Weighted clusters for the SU(3) Heisenberg model on a modulated simple cubic lattice, J = (1, 0.6, 0.4)

SU(3) spins, each with three colours, sit on an infinite simple cubic lattice with a periodic pattern of couplings. Its 3D cell has two sites (A, B), and A(1,0,0) is A shifted by (1,0,0) cells. Each cell's six bonds form three symmetry classes:
class 1, J₁ = 1: A–A(1,0,0), A–A(0,1,0) (making sheets)
class 2, J₂ = 0.6: B–B(1,0,0), B–B(0,1,0) (making sheets)
class 3, J₃ = 0.4: A–B, A–B(0,0,1) (making chains)
H = Σ J Pᵢⱼ counts each bond once. Pᵢⱼ swaps two sites' colours. Bound the ground-state energy per site, e.

Bounds are rounded outwards (lower ones down, upper ones up), and a tiny safety margin can shift even round values. Gaps and percentages come from the printed numbers.

Let p₁, p₂, p₃ be the means of ⟨P⟩ over each class. Then e = p₁ + 0.6 p₂ + 0.4 p₃. The contents of Young diagrams with at most three rows show 4p₁ ≥ −2 on a four-arm star (A, A(1,0,0), A(−1,0,0), A(0,1,0), A(0,−1,0)), 4p₂ ≥ −2 on a four-arm star (B, B(1,0,0), B(−1,0,0), B(0,1,0), B(0,−1,0)) and 4p₁ + 2p₃ ≥ −2 on a six-arm star (A, B, A(1,0,0), A(−1,0,0), A(0,1,0), A(0,−1,0), B(0,0,1)). Multiplying by 0.05, 0.15 and 0.2 and summing gives e ≥ −0.8000.

Any state bounds e from above. These repeat a unit along the given cell vectors, perhaps with commuting or disjoint gates on top, so that interval arithmetic can evaluate them on the infinite lattice.
optimized unit | repeated by | e ≤
four unentangled spins | (1,1,0) (1,−1,0) (0,0,1) | 10⁻⁶
two 9-site clusters | (3,0,0) (0,3,0) (0,0,1) | −0.2984
two 9-site clusters joined by four 3-site and three 2-site gates | (3,0,0) (0,3,0) (0,0,1) | −0.3687

For Anderson's cluster bound, spread one cell's total couplings, 2 for p₁, 1.2 for p₂ and 0.8 for p₃, over the matching terms in a cluster, to make an operator W. Averaged over its symmetry copies, ⟨W⟩ = 2e in the ground state, so e ≥ λ/2 for its lowest eigenvalue λ. The weights can be tuned, and other terms added with weights that cancel over equivalent places, since neither changes that average. These are five of 37 clusters tried with tuned weights, each the best trade-off of bound and simplicity in its size range, except III, picked as a weaker contrast:
I, a class-3 bond with four of its ten neighbours: A, B, A(−1,0,0), B(−1,0,0), A(0,1,0), A(0,−1,0)
II, a hexagon with two of its 20 neighbours: A, B, B(1,0,0), B(1,1,0), A(1,1,0), A(0,1,0), A(1,0,0), B(0,1,0)
III, a class-1 bond with six of its ten neighbours: A, A(1,0,0), A(−1,0,0), A(2,0,0), B, B(1,0,0), B(0,0,1), B(1,0,1)
IV, a hexagon with three of its 20 neighbours: A, B, B(1,0,0), B(1,1,0), A(1,1,0), A(0,1,0), A(1,0,0), B(0,1,0), B(0,1,1)
V, a class-3 bond with nine of its ten neighbours: A, B, A(0,0,−1), A(1,0,0), A(−1,0,0), A(0,1,0), A(0,−1,0), B(1,0,0), B(−1,0,0), B(0,1,0), B(0,−1,0)

The table has certified lower bounds on e, with the number of free weights in brackets. The gap is from a row's best bound to the best trial state's energy, relative to 1.0354, that state's depth below the infinite-temperature energy 2/3.
cluster | sites | bonds by class | equal weights | tuned weights | added pair terms | added three-site terms | gap | seconds
I | 6 | 3+1+2 | −1.3528 | −1.2058 (2) | −1.1999 (4) | −1.1938 (7) | 80% | 0.2
II | 8 | 4+4+4 | −0.8442 | none free | none free | none free | 46% | <0.1
III | 8 | 3+2+4 | −1.3299 | −1.3027 (1) | −1.3023 (2) | −1.3020 (4) | 90% | 0.3
IV | 9 | 4+4+5 | −0.8795 | −0.8426 (5) | −0.8350 (14) | −0.8277 (45) | 44% | 2
V | 11 | 4+4+6 | −0.9172 | −0.7715 (2) | −0.7706 (4) | not run | 39% | 10
On V, tuned weights close 27% of the gap from −0.9172 and added pair terms 0.16%. The 6 sites of I beat the 8 of III by 0.1082.

Number the sites of V from 1 to 11. Each row's terms share its weight evenly.
for | terms | equal weight | mean in a ground state of that W | tuned weight
p₁ | 1–4, 1–5, 1–6, 1–7 | 2 | −0.487 | 2
p₂ | 2–8, 2–9, 2–10, 2–11 | 1.2 | −0.465 | 1.2
p₃ | 1–2 | 2/15 | 0.343 | 0.57
p₃ | 2–3 | 2/15 | −0.014 | 0.2
p₃ | 4–8, 5–9, 6–10, 7–11 | 8/15 | −0.650 | 0.03
Equal weights let p₃ be −0.650 on 4–8 but 0.343 on the equivalent 1–2. Tuning gives these two terms the weights 0.0075 and 0.57, and both means become −0.094 in a mixture of the tuned W's lowest states. For the Young diagrams [4,4,3], [5,3,3], [5,4,2], [6,3,2], [7,2,2], W's lowest levels are −1.5429, −1.5422, −1.5281, −1.5123, −1.4956, and no other sector goes below the least of them. With these rounded weights, interval Cholesky factorization proves W ≥ −1.5429, so e ≥ −0.7715.

That optimum still tells apart operators that the lattice makes equivalent. Added terms equalize the set below.
added terms | mean beforehand | weight
P on 1–8, 1–9, 1–10, 1–11 | 0.500 | −0.032
P on 2–4, 2–5, 2–6, 2–7 | 0.663 | 0.015
P on 3–8, 3–9, 3–10, 3–11 | 0.468 | 0.017
The five earlier weights are now 2, 1.2, 0.578, 0.212, 0.01. With this rounding, W ≥ −1.5412, so e ≥ −0.7706, a gain of 0.0009.

So −0.7706 ≤ e ≤ −0.3687, which is 0.3687 to 0.7706 below the unentangled state's 0. Diagonalizing 10 sites with periods (2,−1,0) (1,2,0) (1,0,1) gives an uncertified −0.3095, which the upper bound rules out for the infinite lattice.
uncertified mean | optimum of cluster V | best trial state | difference × coefficient in e
p₁ | −0.4692 | −0.2694 | 0.1998
p₂ | −0.4378 | −0.2640 | 0.1043
p₃ | −0.0966 | 0.1478 | 0.0978
The last column adds up to 0.4019, which is cluster V's gap.

Retuning cluster IV, without added terms, at other values of J₃ gives these bounds, beside its uncertified means:
J₃ | e ≥ | p₁ | p₂ | p₃
−0.2 | −0.9270 | −0.49 | −0.49 | 0.68
0 | −0.8001 | −0.50 | −0.50 | 0.29
0.2 | −0.8049 | −0.49 | −0.48 | −0.11
0.6 | −0.9034 | −0.45 | −0.41 | −0.34
0.8 | −0.9773 | −0.43 | −0.39 | −0.40
1.2 | −1.1604 | −0.30 | −0.20 | −0.62
Used as a trial state at another J₃, the original ground state has energy e + (p₃)(J₃ − 0.4), which can't be below that row's bound. Since e ≤ −0.3687, J₃ = 1.2 gives p₃ ≥ (−1.1604 + 0.3687)/0.8 ≥ −0.990 and J₃ = −0.2 gives p₃ ≤ (−0.9270 + 0.3687)/(−0.6) ≤ 0.931.